Temple's bound for H₆⁵⁺ as a pentagonal pyramid

Nuclei 1–5 (charge 1) are at height z = 0, 3.4 from the z axis, at azimuths 0°, 72°, …, 288°; nucleus 6 (charge 1) is at (0,0,4). They are held fixed. An electron in ℝ³, at distances r₁, …, r₆ from them, has H = −½Δ − 1/r₁ − … − 1/r₆ in atomic units. We enclose its ground energy E from a trial function's mean ⟨H⟩ and variance σ².

Bounds are rounded outwards (lower ones down, upper ones up), and gaps come from the printed numbers. Each basis's ⟨H⟩ and Eckart's numerator are rounded up, and ρ and Eckart's denominator down.

The point group C₅v makes the sites within {1–5} equivalent. The distances, which the sums use unrounded, are
site | to 1 | to 2 | to 3 | to 4 | to 5 | to 6 | others' charge/distance, summed | ⟨H⟩ in its 1s orbital
1 | 0 | 3.997 | 6.47 | 6.47 | 3.997 | 5.25 | 1.00 | −1.50
6 | 5.25 | 5.25 | 5.25 | 5.25 | 5.25 | 0 | 0.952 | −1.45

The ground state has no node, so the group leaves it unchanged, and all trial functions below are invariant too. If ρ is at most the next level of that symmetry, then ⟨(H−E)(H−ρ)⟩ ≥ 0, so E ≥ ⟨H⟩ − σ²/(ρ − ⟨H⟩) once ⟨H⟩ < ρ. Birman–Schwinger with N Sturmian shells on each of the 6 sites and a bounded tail certifies these floors under the first three such levels:
N | lowest | second | third | time
2 | −3.56 | −3.56 | −2.38 | 10 ms
4 | −2.04 | −2.01 | −1.47 | 10 ms
6 | −1.72 | −1.59 | −1.29 | 30 ms
8 | −1.67 | −1.51 | −1.22 | 60 ms
12 | −1.65 | −1.48 | −1.20 | 0.2 s
18 | −1.644 | −1.467 | −1.188 | 3.6 s
So take ρ = −1.47.

As a first trial function u, add up
e^(−0.06rᵢ²) + 10e^(−0.3rᵢ²) + 10e^(−2rᵢ²) for i = 1–5;
e^(−0.06r₆²) + 4e^(−0.3r₆²) + 5e^(−2r₆²).
With T = −½Δ and V = T − H, normalized u has ⟨T⟩ = 0.286, ⟨V⟩ = 1.861, ‖Tu‖² = 0.479, 2⟨Tu,Vu⟩ = 1.905 and ⟨V²⟩ = 4.118. So ⟨H⟩ is in [−1.576, −1.575] and σ² = ‖Hu‖² − ⟨H⟩² ≈ 0.479 − 1.905 + 4.118 − 2.481, from unrounded integrals, is at most 0.212, which gives E ≥ −1.576 − 0.212/0.105 ≥ −3.60.

Now give each site Gaussians with exponents 0.015×2.5ʲ, j = 0–31 for s, 1–10 for p, 1–6 for d and 2–4 for f, and keep their combinations of that symmetry; the interval integrals take 5.6 s. Temple uses the Ritz vector, and Lehmann's bound is Temple's maximized over the basis, which grows in j or in angular momentum, whichever gives the smaller σ². The split is the percentage of σ² within 0.15 of a site, from 0.15 to 1.5, and beyond 1.5 (uncertified).
basis | size | ⟨H⟩ | σ² ≤ | split | Temple | Lehmann | its gap/(−E)
s, j≤3 | 8 | −1.537 | 0.200 | 32/49/19 | −4.53 | −4.31 | 169%
sp, j≤3 | 17 | −1.593 | 0.145 | 37/51/12 | −2.78 | −2.53 | 57%
spd, j≤3 | 29 | −1.601 | 0.136 | 39/52/9 | −2.64 | −2.33 | 44%
spd, j≤6 | 56 | −1.639 | 0.132 | 87/12/1 | −2.43 | −2.10 | 28%
spd, j≤10 | 76 | −1.640 | 0.0288 | 97/1/2 | −1.81 | −1.78 | 8.5%
spd, j≤15 | 86 | −1.6409 | 0.00365 | 81/2/17 | −1.663 | −1.661 | 1.2%
spd, j≤20 | 96 | −1.64098 | 0.000985 | 31/6/63 | −1.6468 | −1.6460 | 0.31%
spdf, j≤20 | 111 | −1.64136 | 0.000345 | 87/2/11 | −1.6434 | −1.6433 | 0.12%
spdf, j≤25 | 121 | −1.641367 | 7.57×10⁻⁵ | 42/11/47 | −1.64181 | −1.64176 | 0.024%
spdf, j≤31 | 133 | −1.641367 | 4.73×10⁻⁵ | 7/17/76 | −1.64165 | −1.64159 | 0.014%
In the last row Temple's bound is 4.73×10⁻⁵/0.171 ≈ 0.00028 under ⟨H⟩, and beats the Sturmian floor −1.644.

Raising the top exponent from 143 to 13970 divides σ² by 7.9 and lifts Temple's bound by 0.15, while the unrounded ⟨H⟩ moves by 7×10⁻⁶. A missing cusp costs variance in proportion to (charge × ψ)² at the site. The best ψ has |ψ| = 0.19 at {1–5} and |ψ| = 0.11 at {6}, which, counting every site, predicts shares of 94% and 6%; within 0.15 of the sites, the row spd, j≤10 has 93% and 7%.

Leaving out some of the 133 functions moves the two unrounded bounds as follows:
left out | ⟨H⟩ rises by | Lehmann falls by
j>10 | 7.4×10⁻⁶ | 0.13
exponents up to 0.0375 | 6.5×10⁻⁶ | 5.1×10⁻⁵
p | 0.0040 | 0.037
d | 0.0030 | 0.014
f | 0.00038 | 0.0026
those on {1–5} | 0.076 | 0.074
those on {6} | 0.0035 | 0.0020

The second level's floor from N = 4, −2.01, is under E itself and can't serve as ρ. With ρ = −1.59 from N = 6, Temple's last gap would be 0.00092 in place of 0.00028. Ignoring symmetry, ρ couldn't exceed the first excited level, about −1.539 (uncertified), which would widen the gap at least 1.6-fold. Lehmann's method with two levels under ρ = −1.19 gives E ≥ −1.64145. Its floor for the second level of this symmetry, with the second Ritz value, puts that level in [−1.46307, −1.46293], which is [0.17829, 0.17852] above E. By Eckart's inequality, at most (⟨H⟩ − E)/(ρ − E) ≤ 8.3×10⁻⁵/0.171 ≤ 0.00049 of the last Ritz vector's squared norm lies outside the true state. Altogether −1.64145 ≤ E ≤ −1.641367.